Classical spins with off-diagonal, Dzyaloshinskii–Moriya and pseudo-dipolar terms on the honeycomb lattice, with J₁, Γ₁, D₁ and P₂

The infinite honeycomb lattice consists of the integer points (x, y) with x − y not divisible by 3, with metric R² = x² + xy + y². Each site has a classical unit vector S in three dimensions, and each pair of class 1 has the energy J₁ S·S′ − Γ₁ n_αn_β(S_αS′_β + S_βS′_α) + D₁ n·(S×S′) and each pair of class 2 has the energy P₂(n·S)(n·S′). For the separation (x, y) from S to S′, n is the shortest integer vector along (x + y, −x, −y), and α, β are the axes on which n is not zero.

class | R² | example | pairs per site
1 | 1 | (1,0) to (0,1) | 3/2
2 | 3 | (2,0) to (0,1) | 3

Bound the ground-state energy per site, E₀, for (J₁, Γ₁, D₁, P₂) = (1, 3, 4, −1), (5, −2, −4, 2), (−1, 2, −6, −2) and (−1, −2, −2, 2).

Decimal bounds, including those on singular values, are rounded outwards (lower ones down, upper ones up). Gaps come from the printed bounds.

The Luttinger–Tisza method relaxes |S| = 1 on every site to ⟨|S|²⟩ = 1 on average. The energy is then a quadratic form in Fourier modes, so E₀ ≥ min λ(k), where λ is the lowest eigenvalue of Λ = ½ Σ M e^(ik·r), summed over the separations r from one sublattice to another, with M the matrix of a bond S·MS′. Here k·r = ux + vy, and the sublattices are those of (0,1) and (1,0). The nonzero upper entries are
Λ(1x,1x) = Λ(2x,2x) = P₂(cos(2u−v) + 4cos(u+v) + cos(u−2v))
Λ(1x,1y) = Λ(2x,2y) = −P₂(2cos(2u−v) + 2cos(u+v) − cos(u−2v))
Λ(1x,1z) = Λ(2x,2z) = P₂(cos(2u−v) − 2cos(u+v) − 2cos(u−2v))
Λ(1x,2x) = Λ(1y,2y) = Λ(1z,2z) = (1/2)J₁(e^(i(u−v)) + e^(iv) + e^(−iu))
Λ(1x,2y) = (1/2)Γ₁ e^(−iu) + (1/2)D₁(e^(i(u−v)) − e^(iv))
Λ(1x,2z) = (1/2)Γ₁ e^(iv) + (1/2)D₁(e^(i(u−v)) − e^(−iu))
Λ(1y,1y) = Λ(2y,2y) = P₂(4cos(2u−v) + cos(u+v) + cos(u−2v))
Λ(1y,1z) = Λ(2y,2z) = −P₂(2cos(2u−v) − cos(u+v) + 2cos(u−2v))
Λ(1y,2x) = (1/2)Γ₁ e^(−iu) − (1/2)D₁(e^(i(u−v)) − e^(iv))
Λ(1y,2z) = (1/2)Γ₁ e^(i(u−v)) + (1/2)D₁(e^(iv) − e^(−iu))
Λ(1z,1z) = Λ(2z,2z) = P₂(cos(2u−v) + cos(u+v) + 4cos(u−2v))
Λ(1z,2x) = (1/2)Γ₁ e^(iv) − (1/2)D₁(e^(i(u−v)) − e^(−iu))
Λ(1z,2y) = (1/2)Γ₁ e^(i(u−v)) − (1/2)D₁(e^(iv) − e^(−iu))

Symmetric points of the zone, with some exact eigenvalues, are:
k₁ = (0°, 0°): (−3J₁ − 2Γ₁)/2, (3J₁ + 2Γ₁)/2, (Γ₁ + 18P₂ − 3J₁)/2 (×2), (3J₁ − Γ₁ + 18P₂)/2 (×2)
k₂ = (120°, 0°): (−2Γ₁ − 9P₂)/2, (2Γ₁ − 9P₂)/2, and four more
k₃ = (120°, 60°): (−J₁ − Γ₁ − 18P₂)/2, (J₁ + Γ₁ − 18P₂)/2, and four more

For (1, 3, 4, −1), the largest singular value of M is at most 7.685 in class 1 and 6 in class 2, so term by term E₀ ≥ −(3/2)·7.685 − 3·6 ≥ −29.53.
In floating point, λ = −9, −5.5802, −9.6369 at the symmetric points. The least found is −9.8711, at k = (30°, −30°). A grid of N steps along each reciprocal period misses at most B(2π/N)²/8, where B sums bounds on Λ's second derivatives in those phases. With B = 265/9, the grids N = 8, 64, 8192 (refined only where needed, in interval arithmetic) each have the least λ = −9.8711, and so prove E₀ ≥ −12.2, −9.907, −9.8712, in 0.4 s. The eigenvector there would need |S|² = (0.79, 1.21) on the sublattices.
Noncoplanar spins with periods (1,1), (3,−3), pointing along [1934,−361,−361] at (1,0); [3,1040,1708] at (0,1); [−3,−1708,−1040] at (2,0); [−1934,361,361] at (0,2), have energies per site, coupling by coupling, of (0.1233, −2.3642, −5.3169, −2.0375) and E ≤ −9.5953. So −9.8712 ≤ E₀ ≤ −9.5953. Relative to the size of the upper bound, the gaps were 208% (terms) and 2.9% (Luttinger–Tisza).

For (5, −2, −4, 2), the largest singular value of M is at most 7.929 in class 1 and 12 in class 2, so term by term E₀ ≥ −(3/2)·7.929 − 3·12 ≥ −47.90.
Here λ = −11/2, −12.8217, −39/2 at the symmetric points. The least found is −39/2, at k₃. With B = 500/9, the grids N = 8, 64, 8192 each have the least λ = −39/2, and so prove E₀ ≥ −23.8, −19.567, −19.5001, in 0.1 s.
Collinear spins with periods (1,1), (3,−3), pointing along [0,−1,1] at (1,0), (0,1); [0,1,−1] at (2,0), (0,2), have energies (−5/2, 1, 0, −18) and E = −39/2. So −19.5001 ≤ E₀ ≤ −39/2. The gaps were 146% (terms) and 0.00051% (Luttinger–Tisza, all from the grid and rounding).

For (−1, 2, −6, −2), the largest singular value of M is at most 9.486 in class 1 and 12 in class 2, so term by term E₀ ≥ −(3/2)·9.486 − 3·12 ≥ −50.23.
Here λ = −41/2, −6.4659, −13.7966 at the symmetric points. The least found is −41/2, at k₁. With B = 490/9, the grids N = 8, 64, 8192 each have the least λ = −41/2, and so prove E₀ ≥ −24.7, −20.566, −20.5001.
Parallel spins along (0,−1,1) have energies (−3/2, −1, 0, −18) and E = −41/2. So −20.5001 ≤ E₀ ≤ −41/2. The gaps were 145% (terms) and 0.00049% (Luttinger–Tisza, all from the grid and rounding).

For (−1, −2, −2, 2), the largest singular value of M is at most 4.465 in class 1 and 12 in class 2, so term by term E₀ ≥ −(3/2)·4.465 − 3·12 ≥ −42.70.
Here λ = −7/2, −11, −39/2 at the symmetric points. The least found is −39/2, at k₃. With B = 154/3, the grids N = 8, 64, 8192 each have the least λ = −39/2, and so prove E₀ ≥ −23.5, −19.562, −19.5001.
Collinear spins with periods (1,1), (3,−3), pointing along [0,−1,1] at (1,0), (2,0); [0,1,−1] at (0,1), (0,2), have energies (−1/2, −1, 0, −18) and E = −39/2. So −19.5001 ≤ E₀ ≤ −39/2. The gaps were 119% (terms) and 0.00051% (Luttinger–Tisza, all from the grid and rounding).